Is there a gap in a qubit chain with the moves 001 ↔ 010 ↔ 100 and 101 ↔ 110?

Each site of an infinite chain has the states |0⟩, |1⟩, and H = Σhᵢ, where hᵢ acts on 3 consecutive sites as P₁ + P₂ + P₃, with orthogonal projectors on
P₁: |001⟩ − 2|010⟩ − |100⟩
P₂: 2|101⟩ − 3|110⟩
P₃: |111⟩
Bound Δ, the infimum of the positive spectrum over all finite defects and domain walls between zero-energy states.

All bounds are rounded outwards (lower ones down, upper ones up). The percentage width comes from the printed bounds, as does the percentage after “at least”, which is rounded down.

The moves conserve the count N(1). Up to period 3, the repeating pattern on which no term acts is 0.

Upper bounds. H maps a finite defect in such patterns only to other shapes and positions of it, and any positive level among these is at least Δ (z is the Bloch phase per step, tried at ±1). A search of hundreds of defects for low levels gave this example:
- …000 1 000… only hops, in steps of 2. On it 6H = 6 − z − z⁻¹. At z = 1 this is 2/3.

On 4 sites, h₁+h₂ splits the strings on which it acts into connected classes:
0001 0010 0100 1000: [[1,−2,−1,0], [−2,5,0,−1], [−1,0,5,2], [0,−1,2,1]]/6, eigenvalues 0 (×2), 1 (×2)
0011 0101 0110 1001 1010 1100: [[13,−26,0,−13,0,0], [−26,76,−36,26,0,0], [0,−36,54,0,0,0], [−13,26,0,26,−26,−13], [0,0,0,−26,76,−10], [0,0,0,−13,−10,67]]/78, characteristic polynomial x²(6084x⁴ − 24336x³ + 35009x² − 21346x + 4605), eigenvalues 0 (×2), 0.516, 0.894, 1.11, 1.48
0111: 1
1011 1101 1110: [[4,−6,0], [−6,13,−6], [0,−6,22]]/13, characteristic polynomial (x − 1)(169x² − 338x + 16), eigenvalues (13 − 3√17)/13, 1, (13 + 3√17)/13
1111: 2

On 5 sites, h₁+h₂+h₃ has these classes:
00001 00010 00100 01000 10000: [[1,−2,−1,0,0], [−2,5,0,−1,0], [−1,0,6,0,−1], [0,−1,0,5,2], [0,0,−1,2,1]]/6, eigenvalues 0 (×2), 5/6, 1, 7/6
the 10 strings connected to 00011: eigenvalues 0, 0.000765, 0.521, 0.739, 0.772, …
the 10 strings connected to 00111: eigenvalues 0.0117, 0.404, 0.589, 0.959, …
01111: 2
10111 11011 11101 11110: [[17,−6,0,0], [−6,13,−6,0], [0,−6,26,−6], [0,0,−6,35]]/13, characteristic polynomial (x − 2)(169x³ − 845x² + 1163x − 415), eigenvalues 0.557, 1.49, 2, 2.95
11111: 3

A short certificate, checked exactly, is M = 0.75{h₁,h₂} + 0.28{h₂,h₃} − 0.03{h₃,h₄} + 1.04{h₁,h₃} − 0.04{h₂,h₄} + {h₁,h₄} + ΣᵢΣ_P aᵢ(P) Pᵢ ≥ 0, where h = ΣP:
projector | a₁, a₂, a₃, a₄ | 1 − Σa
P₁ | 0.29, 0.2, 0.2, 0.07 | 0.24
P₂ | 0.3, 0.23, 0.17, 0.06 | 0.24
P₃ | 0.1, 0, 0.65, 0.01 | 0.24
The anticommutators have total weight 1 at each distance up to 3, as in H², and farther terms commute and have products ≥ 0. So the translates of M add up to at most H² − 0.24H, and Δ ≥ 0.24.

Lower bounds. Let εₘ be the least nonzero level of m consecutive terms with open ends. Terms more than 2 apart commute, so their products are ≥ 0, and ‖h‖ ≤ 1. Squaring the block and adding its translates, as Knabe did, then gives Δ ≥ (mεₘ − 2²)/(m − 2), which no length below makes positive. More flexibly, a semidefinite program makes Σᵢⱼhᵢhⱼ/(m − |i − j|) − γΣhᵢ/m + Y⊗1 − 1⊗Y ≥ 0 on the block, where Y acts on the excited states of m − 1 terms, within each class of strings that they connect. Over all translates Y cancels and only distant products are missing, so H² ≥ γH and Δ ≥ γ.
m | largest matrix | εₘ ≥ | in the class of | unknowns in Y | γ | seconds
3 | 10 | 0.000764 | 00011 | 21 | fails (≈ −0.85) | 0.03
4 | 20 | 0.000794 | 000011 | 118 | 0.6638 | 0.09
5 | 35 | 0.000801 | 0000011 | 462 | 0.666666 | 0.2
6 | 70 | 0.000802 | 00000011 | – | not run | 0.02
7 | 126 | 0.000802 | 000000011 | – | not run | 0.05
8 | 252 | 0.000802 | 0000000011 | – | not run | 0.1

What mattered at m = 5. Each version of that inequality is limited by a worst block state (uncertified), whose products at distance 0, 1, … add up to about the best γ, in units of its energy. With Y = 0 it has <1, 2, 49, 6, 43% of its energy on successive terms, whereas Y forces equal shares.
version | % of its energy in the leading parts of h | products by distance | γ
Y = 0 | P₁: 85, P₂: 15 | 1.000, −0.132, −1.479, 0.001, 0.007 | none
no products beyond distance 2 | P₁: 42, P₂: 38, P₃: 20 | 1.000, −0.398, −0.158 | 0.443
full | P₁: 100 | 1.000, ≈0, −0.333, ≈0, ≈0 | 0.666666

So 0.666666 ≤ Δ ≤ 2/3, a width of under 0.001% of the upper bound. The level ε₈ ≤ 0.000803, with ≈0, ≈0, ≈0, <1, 2, 50, 9, 39% of its energy on successive terms, lies at least 99% below Δ: the ends put it inside the bulk gap.